Ising ring of five spins with a uniform cavity mode

With Pauli matrices X, Y, Z, and no cut-off on the quanta, whose energy is the unit,
H = h + a†a + gV(a + a†), g = 0.2,
h = 0.25(X₁ + X₂ + X₃ + X₄ + X₅) − 0.5(Z₁Z₂ + Z₁Z₅ + Z₂Z₃ + Z₃Z₄ + Z₄Z₅),
V = X₁ + X₂ + X₃ + X₄ + X₅.
Enclose the lowest energy E.

Bounds are rounded outwards (lower ones down, upper ones up). Gaps come from the printed numbers.

h has the lowest level −2.663. With |A|² = A†A, dropping |a + gV|² leaves h − 0.04V² ≥ −3.074, where
V² = 5 + 2(X₁X₂ + X₁X₃ + X₁X₄ + X₁X₅ + X₂X₃ + X₂X₄ + X₂X₅ + X₃X₄ + X₃X₅ + X₄X₅).
The bound ignores the commutators
C = [h, V] = −i(Y₁Z₂ + Z₁Y₂ + Y₁Z₅ + Z₁Y₅ + Y₂Z₃ + Z₂Y₃ + Y₃Z₄ + Z₃Y₄ + Y₄Z₅ + Z₄Y₅),
D = [V, C] = −4(Y₁Y₂ − Z₁Z₂ + Y₁Y₅ − Z₁Z₅ + Y₂Y₃ − Z₂Z₃ + Y₃Y₄ − Z₃Z₄ + Y₄Y₅ − Z₄Z₅),
C†C = 10 + 2(X₁X₂ + Y₁Y₃ + Z₁Z₃ + Y₁Y₄ + Z₁Z₄ + X₁X₅ + X₂X₃ + Y₂Y₄ + Z₂Z₄ + Y₂Y₅ + Z₂Z₅ + X₃X₄ + Y₃Y₅ + Z₃Z₅ + X₄X₅) + 2(Y₁Z₂Y₃Z₄ + Y₁Z₂Z₃Y₄ + Z₁Y₂Y₃Z₄ + Z₁Y₂Z₃Y₄ + Y₁Y₂Z₃Z₅ + Y₁Z₂Y₃Z₅ + Z₁Y₂Z₃Y₅ + Z₁Z₂Y₃Y₅ + Y₁Z₂Y₄Z₅ + Y₁Z₂Z₄Y₅ + Z₁Y₂Y₄Z₅ + Z₁Y₂Z₄Y₅ + Y₁Y₃Z₄Z₅ + Y₁Z₃Y₄Z₅ + Z₁Y₃Z₄Y₅ + Z₁Z₃Y₄Y₅ + Y₂Z₃Y₄Z₅ + Y₂Z₃Z₄Y₅ + Z₂Y₃Y₄Z₅ + Z₂Y₃Z₄Y₅).

Eigenstates have ⟨[H, Va]⟩ = ⟨(C − V)a − gV²⟩ = 0. Adding cg times this and its adjoint turns the square into |a + g(1 − c)V − gcC|², and leaves h − g²[(1 + c²)V² − c(1 − c)D + c²C†C]. Its lowest level, a lower bound on E for any c, is at least −3.016 at c = 0.1, −3.003 at 0.15, −3.001 at 0.2, −3.010 at 0.25 and −3.030 at 0.3 (near the best of eleven values tried, 20 ms in all). For c = 0.2 the operator is
h − 0.0416V² + 0.0064D − 0.0016C†C = −0.224 + 0.25(X₁ + X₂ + X₃ + X₄ + X₅) − 0.0864(X₁X₂ + X₁X₅ + X₂X₃ + X₃X₄ + X₄X₅) − 0.0256(Y₁Y₂ + Y₁Y₅ + Y₂Y₃ + Y₃Y₄ + Y₄Y₅) − 0.4744(Z₁Z₂ + Z₁Z₅ + Z₂Z₃ + Z₃Z₄ + Z₄Z₅) − 0.0832(X₁X₃ + X₁X₄ + X₂X₄ + X₂X₅ + X₃X₅) − 0.0032(Y₁Y₃ + Z₁Z₃ + Y₁Y₄ + Z₁Z₄ + Y₂Y₄ + Z₂Z₄ + Y₂Y₅ + Z₂Z₅ + Y₃Y₅ + Z₃Z₅) − 0.0032(Y₁Z₂Y₃Z₄ + Y₁Z₂Z₃Y₄ + Z₁Y₂Y₃Z₄ + Z₁Y₂Z₃Y₄ + Y₁Y₂Z₃Z₅ + Y₁Z₂Y₃Z₅ + Z₁Y₂Z₃Y₅ + Z₁Z₂Y₃Y₅ + Y₁Z₂Y₄Z₅ + Y₁Z₂Z₄Y₅ + Z₁Y₂Y₄Z₅ + Z₁Y₂Z₄Y₅ + Y₁Y₃Z₄Z₅ + Y₁Z₃Y₄Z₅ + Z₁Y₃Z₄Y₅ + Z₁Z₃Y₄Y₅ + Y₂Z₃Y₄Z₅ + Y₂Z₃Z₄Y₅ + Z₂Y₃Y₄Z₅ + Z₂Y₃Z₄Y₅).

The adiabatic bound works with the coordinate q = (a + a†)/2 instead. The zero-point energy of an oscillator of frequency κ gives a†a ≥ (1 − κ²)q² − (1 − κ)/2, and what is left can be minimized at each q. The lowest level of h + 0.4qV is concave in q, so it lies above its chords, and its slope is at most 2 in size. At q = −1.2, −1, …, 1.2 it is at least −2.637, −2.557, −2.513, −2.501, −2.521, −2.574, −2.663, −2.795, −2.975, −3.205, −3.478, −3.785, −4.116. With κ = 0.35 the worst piece is −2.25 − 1.535q + 0.8775q² − 0.325, at q ≈ 0.875, so E ≥ −3.247. A finer and wider grid gives −3.244 at κ = 0.35, and a coherent state at q = 0.65 gives E ≤ −2.846.

Ritz gives −2.830 with 1 quantum, −2.900 with 2, −2.9326 with 4 and −2.9345073 with 8. From below, E ≥ x if every 32×32 pivot Fₙ = h + n − x − (n + 1)g²VFₙ₊₁⁻¹V is positive, where a completed square shows Fₙ ≥ n/2 for large n. With that and Ritz at 17 quanta, E is in [−2.9345080, −2.9345079] (70 ms). Relative to the shift from h's level (≈ 0.272) the gaps are 51% (square), 24% (commutator) and 114% (adiabatic).

uncertified means | h | V² | D | C†C
lowest level at c = 0 | −2.52 | 13.75 | 19.82 | 17.95
at c = 0.2 | −2.49 | 14.56 | 18.98 | 18.18
Ritz state, with ⟨a†a⟩ ≈ 0.40 | −2.43 | 14.51 | 17.85 | 19.81

As g varies, with the lower bounds on the left:
g | square | commutator (c) | adiabatic (κ) | E | coherent state
0.05 | −2.682 | −2.677 (0.2) | −2.742 (0.92) | [−2.673, −2.672] | −2.667
0.1 | −2.743 | −2.721 (0.2) | −2.849 (0.8) | [−2.707, −2.706] | −2.684
0.15 | −2.862 | −2.815 (0.2) | −2.999 (0.6) | [−2.779, −2.778] | −2.723
0.2 | −3.074 | −3.001 (0.2) | −3.244 (0.35) | [−2.935, −2.934] | −2.846
0.3 | −3.958 | −3.886 (0.1) | −4.257 (0.1) | [−3.815, −3.814] | −3.785
0.4 | −5.526 | −5.480 (0.05) | −5.907 (0.05) | [−5.431, −5.430] | −5.420